How strongly is ⁶³Cu–⁴⁰Ar bound?

Let ρ = r/(4.2 Å) > 0 be the scaled separation in ⁶³Cu–⁴⁰Ar, and u = 1/ρ. At rotational quantum number J, in cm⁻¹,

H = −B d²/dρ² + BJ(J + 1)u² + V, B = 0.0391, V = −155.2u⁶ + 22.6u⁸ + 67.9u¹⁰.

B belongs to the reduced mass 24.44 daltons. V was fitted to counterpoise-corrected CCSD(T) energies in a diffuse triple-zeta basis from 3.5 to 9.2 Å (rms error 5% of the depth), so its coefficients are not the true long-range constants. The rounded numbers define H, whose continuum starts at 0.

Bound the lowest energy E at J = 0, and find the highest J at which H has a negative eigenvalue. All claims are about this model, not about experiment.

Bounds, including the tabulated min U and any figure marked "at least" or "at most", are rounded outwards (lower ones down, upper ones up). The percentages below come from the printed numbers.

V is lowest at u = 1.0225 (r = 4.108 Å), so E ≥ −65.543. The harmonic quantum there is 17.68. For any W(u), H = B(−d/dρ + W)(d/dρ + W) + U at J = 0, with U = V − 0.0391(W² + u² dW/du), so E ≥ min U. The wall 67.9u¹⁰ keeps U bounded below only if W has degree at most 5, with a top coefficient of at most 41.7 in size. With a constant and one power, the bounds and their slack (the distance to the best upper bound below, −57.04211) are:

W | min U | slack/zero-point energy (8.50)
40 − 40u | −64.0 | 82%
39.9 − 40u² | −62.4 | 63%
39 − 38u³ | −60.8 | 44%
38.9 − 38u⁴ | −59.2 | 25%
38.38 − 37u⁵ | −57.63 | 6.9%

The best of these has U ≈ −57.5953 + 111.0487u⁵ − 147.9665u⁶ + 22.6000u⁸ + 14.3721u¹⁰, with minima −57.595 at u = 0 and −57.624 at u = 1.02. Each row below adds the power for which the search found the highest bound (the time is for its last solution alone):

added | W | min U | slack | time
u | 32.949 + 10.062u − 41.52u⁵ | −57.070 | 0.33% | 200 ms
u⁴ | 30.0378 + 14.0975u − 1.1575u⁴ − 41.4959u⁵ | −57.0449 | 0.033% | 300 ms
u³ | 38.19472 − 2.93288u + 21.1568u³ − 16.09917u⁴ − 38.83733u⁵ | −57.04249 | 0.0045% | 200 ms

From above, ρ^212 exp(−212.5ρ) has ⟨uⁿ⟩ = 425ⁿ(424 − n)!/424!. Its kinetic energy is 4.1740 and ⟨V⟩ = −163.1027 + 24.6118 + 77.3644, so E ≤ −56.952. With the same exponential, Ritz's method gives −57.0404 with ρ^211 to ρ^214, −57.04210 with ρ^209 to ρ^218 and −57.04211 with ρ^202 to ρ^231. The dissociation energy of ⁶³Cu–⁴⁰Ar thus lies in [57.04211, 57.04249] cm⁻¹, at least 87.0% of the well's depth. The harmonic level, min V plus half the quantum or −56.703, is too high by at least 0.33.

Rotation unbinds the pair once 0.0391J(J + 1) + U/u² ≥ 0 everywhere. With W = 0, V/u² ≥ −65.387, which rules out J ≥ 41. With W = 35.5u − 41.67u⁵,

U/u² ≈ −50.6638 − 31.3734u⁴ + 22.6000u⁶ + 0.0072u⁸ ≥ −59.6157,

and 0.0391·39·40 = 60.996 rules out J ≥ 39. At J = 38, 60 powers of ρ give an energy of at most −1.18. So the last bound rotational level of ⁶³Cu–⁴⁰Ar has J = 38.

Gaps and ratios use the printed bounds unless stated. Intermediate decimals and uncertified values are each rounded from full precision, but the harmonic level uses the printed min V and quantum. The final lower bound is that of the W with 5 adjustable terms.